Extinction rate of a population with infection and death by isolation

Each site of an infinite chain is empty (0) or holds a particle (1). Strings of adjacent sites change as follows:
1 → 0 at rate 1
10 → 11 and 01 → 11 at rate 0.5 each
010 → 000 at rate 0.25
Bound the gap α above the empty state: the supremum of the rates at which the mean particle number decays exponentially from every finite start.

Bounds are rounded outwards (lower ones down, upper ones up). Percentages come from the printed bounds.

Let [w] count the occurrences of a pattern w, with * for any site, and let a prime denote the expected rate of change. Empty sites can be eliminated, as in [10] = [1] − [11]. Then
[1]′ = −0.25[1] − 0.5[11] − 0.25[111]
[11]′ = [1] − 3[11] + [1*1] − [111]
[1*1]′ = [11] − 2.5[1*1] − 0.5[111] + [1**1] − 0.25[1*11] − 0.25[11*1] − 0.5[1111]

Lower bounds. These equations need not close. It is enough to find a combination F, at least a multiple of the particle number, with F′ ≤ −γF in every finite configuration; then α ≥ γ.
- F = [1] has F′ = −0.25[1] − 0.5[11] − 0.25[111]. On the configurations 1, 11, 101, 111, 1001, 1011, 1101, 1111, −F′/F is 0.25, 0.50, 0.25, 0.67, 0.25, 0.42, 0.42, 0.75. In general −F′ − 0.25F = 0.5[11] + 0.25[111] ≥ 0, so α ≥ 0.25.
- F = 5[1] − [11] = 4[1] + [01] has F′ = −2.25[1] + 0.5[11] − [1*1] − 0.25[111]. On the configurations 1, 11, 101, 111, 1001, 1011, 1101, 1111, −F′/F is 0.45, 0.44, 0.55, 0.54, 0.45, 0.52, 0.52, 0.59. In general −F′ − 0.44F = 0.02[1] + 0.03[010] + [101] + 1.22[111] ≥ 0, so α ≥ 0.44.
- F = 30[1] − 7[11] − 3[1*1] = 20[1] + 7[01] + 3[001] + 3[011] has F′ = −14.5[1] + 3[11] + 0.5[1*1] + [111] − 3[1**1] + 0.75[1*11] + 0.75[11*1] + 1.5[1111]. On the configurations 1, 11, 101, 111, 1001, 1011, 1101, 1111, −F′/F is 0.48, 0.49, 0.50, 0.49, 0.53, 0.53, 0.53, 0.49. In general −F′ − 0.48F = 0.1[1] + 0.3[11] + 0.06[011] + 0.94[101] + 3[1001] + 2.25[1011] + 2.25[1101] ≥ 0, so α ≥ 0.48.

Upper bounds. Ending the process once its particles span more than 3 sites only speeds the decay. The shapes 1, 11, 101, 111 then have the generator G = [[−2.25,1,0,0], [2,−3,0,1], [2.5,0,−4.5,1], [0,2,1,−4]]. The vector f = (33, 48, 33, 40) has −Gf = (26.25, 38, 26, 31) ≤ 0.796f, so α ≤ 0.796. Widths 2, 4, 6, 9, 12 with f optimized give 1.17, 0.638, 0.533, 0.5014, 0.49697 (the last in 4 s).

An F with F′ ≥ −γF likewise gives α ≤ γ. Linear programs over the patterns up to each length, verified in integers, give:
length | α ≥ | α ≤ | seconds
1 | 0.250 | 1.00 | 0.2
2 | 0.445 | 0.706 | 0.2
3 | 0.4906 | 0.573 | 0.2
4 | 0.4951 | 0.531 | 0.2
5 | 0.49600 | 0.513 | 0.3
6 | 0.49621 | 0.5046 | 0.6
8 | 0.49627 | 0.4984 | 13

So 0.49627 ≤ α ≤ 0.49697, a width of 0.14% of the upper bound. Counts of single sites reach 50% of the upper bound.